Two equal rooms joined by one door

The hard box 0 < x < 18, 0 < y < 12 has a thin hard wall at x = 9, open for 0 < y < 2. Bound the lowest levels of the continuum −∇².

Bounds, including those on the lowest level's shift, are rounded outwards (lower ones down, upper ones up). Gaps and the shift come from the printed numbers.

Without the wall, the first levels are 13π²/1296 = 0.09900 and 25π²/1296 = 0.1903859. With the door shut, the first is 25π²/1296 = 0.1903859. At energy E, the mode sin qy with q = mπ/12 has κ = √(q² − E), and with unit value at the wall and zero at both ends, its slope drops there by D = 2κ coth 9κ.

Weinstein's method lowers the levels by relaxing ψ = 0 on the wall to the single condition ∫gψ dy = 0. Take g = 2 on (2, 2.25) and 1 on (2.25, 12), so that G = ∫g sin qy dy = [2 cos(2q) − cos(9q/4) − cos(12q)]/q. At E = 0.185:

m | κ | D | G | G²/D ≤
1 | 0.341264i | −9.7043 | 7.2597 | −5.430
2 | 0.29859 | 0.6027 | −0.731 | 0.887
3 | 0.6572 | 1.314 | 1.5216 | 1.762
4 | 0.9548 | 1.910 | −1.235 | 0.799
5 | 1.2363 | 2.473 | 0.190 | 0.015
6 | 1.511 | 3.022 | −1.322 | 0.579
7 | 1.7814 | 3.563 | −0.096 | 0.003
8 | 2.050 | 4.100 | −0.955 | 0.223
9 | 2.3166 | 4.633 | 0.189 | 0.008
10 | 2.5824 | 5.165 | −0.353 | 0.025

The later terms add at most 0.370, for a total of at most −0.759. A negative total means that the constraint removes the one level below E, so λ₁ ≥ 0.185. From above, let ψ solve −∇²ψ = Eψ in each room. Across the door it is piecewise linear, with 0 at the ends and 5 at 1 and 6 at 1.5. Its transform is F = [3 sin(q) + 14 sin(3q/2) − 12 sin(2q)]/q². At E = 0.19:

m | κ | D | F | F²D ≤
1 | 0.3485127i | −140.0 | 1.9555 | −535.3
2 | 0.2901 | 0.5865 | 3.674 | 8.0
3 | 0.6533 | 1.307 | 4.954 | 32.1
4 | 0.9522 | 1.904 | 5.659 | 61.0
5 | 1.2343 | 2.469 | 5.738 | 81.3
6 | 1.509 | 3.018 | 5.228 | 82.5
7 | 1.780 | 3.560 | 4.245 | 64.2
8 | 2.0485 | 4.097 | 2.961 | 36.0
9 | 2.3155 | 4.631 | 1.579 | 11.6
10 | 2.5815 | 5.163 | 0.291 | 0.5

The later terms add at most 113.9, for a total of at most −44.2. This has the sign of ∫|∇ψ|² − Eψ², so λ₁ ≤ 0.19. With several functions of each kind the sums become matrices, whose negative eigenvalues count the levels. The first row below starts afresh, with a constant g on each piece of wall and a single hat function in each door, and later rows subdivide these, most finely near the wall's tips. Levels that the first row already fixes to within 0.05% are left out.

functions g, ψ | λ₁ | λ₃ | λ₅ | λ₁'s gap/shift | time
1, 1 | 0.1854 to 0.1901 | 0.305 to 0.395 | 0.521 to 0.555 | 953% | 70 ms
4, 3 | 0.1880 to 0.1900 | 0.3870 to 0.3943 | 0.5439 to 0.5538 | 406% | 80 ms
8, 6 | 0.18971 to 0.18990 | 0.3930 to 0.3942 | 0.5529 to 0.5537 | 39% | 90 ms
16, 13 | 0.189869 to 0.189892 | 0.3940 to 0.3942 | 0.5535 to 0.5537 | 4.7% | 0.1 s

The shift of λ₁ from the shut room is 0.000493 to 0.000517, and the table divides by the first. This shift is also the splitting from the lowest odd state, since that ignores the door.